A moment hierarchy for spins 1 on a polyhedron of 2 triangles, 12 quadrilaterals and 6 pentagons

All 24 sites have spin s = 1. H = Σ J Sᵢ·Sⱼ over 42 bonds:
J = 1 on the path 1–2–…–24, 1–4, 1–9, 2–10, 3–12, 3–14, 4–7, 5–15, 6–16, 7–20, 8–24, 9–23, 10–23, 11–22, 12–21, 13–17, 15–17, 16–19, 18–21, 20–24
It has 2.8×10¹¹ states and 12 site symmetries. Enclose its ground-state energy E₀.

Bounds are rounded outwards (lower ones down, upper ones up). Gaps and percentages come from the printed bounds.

Luttinger–Tisza. As a matrix, J + diag(μ) ⪰ 0 for μ = 2.63 on {1,2,5,6,8,11,13,14,18,19,22,24}, 3.23 on {3,4,7,12,20,21} and 2.59 on {9,10,15,16,17,23}. Then H + ½Σ μSᵢ² is a sum of squares, and E₀ ≥ −½Σ μ s(s+1) = −½(12×2.63×2 + 6×3.23×2 + 6×2.59×2) ≥ −66.480. With s² instead, unentangled states have ⟨H⟩ ≥ −33.240.

Or split H into solvable pieces and their symmetry images, and add up the minima. S(A) sums the spins on the sites A:
  0.5 S₃·S(2,4,12,14) ≥ −0.5×1×(4 + 1) = −2.5 [6 images]
  0.5 S₉·S(1,8,10,23) ≥ −0.5×1×(4 + 1) = −2.5 [6 images]
  0.5 S₁·S(2,4,9) ≥ −0.5×1×(3 + 1) = −2 [12 images]
Pairs in several pieces get their full J: 2×0.5 = 1 on 1–2, 1–4, 1–9, 3–4, 9–10 (and pairs equivalent by symmetry). So E₀ ≥ −6×2.5 − 6×2.5 − 12×2 = −54. Luttinger–Tisza's optimum would make 0.5 S₃·S(2,4,12,14) ≈ −3.23, below its minimum.

Singlets on 1–4, 2–10, 3–12, 5–15, 6–7, 8–24, 9–23, 11–22, 13–14, 16–17, 18–21, 19–20 give E₀ ≤ −12×2 = −24.

Matrix-product states of spin 0 keeping 10, 30, 100 and 300 multiplets (50 s) certify E₀ ≤ −41.198, −42.721, −43.016 and −43.063. From below, minimize ⟨H⟩ over moments that obey ⟨O†O⟩ ≥ 0 for O in a growing span of operators, and two commutator conditions that any ground state meets. Quadratics are Sᵢ·Sⱼ, Sᵢ×Sⱼ and the symmetric traceless tensors SᵢᵃSⱼᵇ (also with i = j). Gaps are relative to the best trial energy, −43.063:
  the identity and the 24 spins, which is Luttinger–Tisza with the best μ (30 moments, <0.1 s): E₀ ≥ −66.413, gap 54%
  + quadratics on the 42 bonds (372 moments, 0.3 s): E₀ ≥ −45.907, gap 6.6%
  + quadratics on 120 pairs within distance 2 (1702 moments, 6 s): E₀ ≥ −45.479, gap 5.6%
  + ⟨[H, Sᵢ·Sⱼ×Sₖ]⟩ = 0 on connected sites (1702 moments, 7 s): no gain at this precision
  + ⟨[O†, [H, O]]⟩ ≥ 0 on bonds (1702 moments, 7 s): E₀ ≥ −45.469, gap 5.6%
So −1.8946 ≤ E₀/24 ≤ −1.7942. Entanglement gains at least −33.24 + 43.063 = 9.823, and the enclosure's width, 2.406, is 24% of that.

The quadratics gain 20.934 in reaching −45.479. That bound falls to −47.273 (9% of the gain lost) without Sᵢ·Sⱼ, falls to −56.815 (54% of the gain lost) without Sᵢ×Sⱼ and barely changes without the tensors.

Uncertified mean ⟨Sᵢ·Sⱼ⟩ in the last relaxation (trial state in brackets), for 84 of the 276 pairs:
  distance 1: −1.344 (−1.331) on 6 pairs like 1–2, −1.100 (−1.032) on 12 pairs like 1–4, −1.152 (−1.078) on 12 pairs like 1–9, −1.017 (−0.962) on 6 pairs like 3–4, −0.714 (−0.664) on 6 pairs like 9–10
  distance 2: 0.781 (0.741) on 12 pairs like 1–3, 0.463 (0.414) on 6 pairs like 1–5
  distance 3: −0.439 (−0.375) on 12 pairs like 1–6
  distance 4: 0.431 (0.334) on 6 pairs like 1–13
  distance 5: 0.245 (0.200) on 6 pairs like 1–18
The pieces' gap of 25% arises as the trial state's unrounded correlations give 0.5 S₃·S(2,4,12,14) ≈ −1.99 against −2.5, 0.5 S₉·S(1,8,10,23) ≈ −1.74 against −2.5 and 0.5 S₁·S(2,4,9) ≈ −1.72 against −2.

With ⟨H⟩ at most the trial energy, quadratics and commutators certify that in any ground state ⟨Sᵢ·Sⱼ⟩, averaged over the 6 pairs like 9–10, is in [−0.882, −0.276], out of [−2, 1]. Likewise S(S+1) ≤ 23.7, so the total spin is at most 4.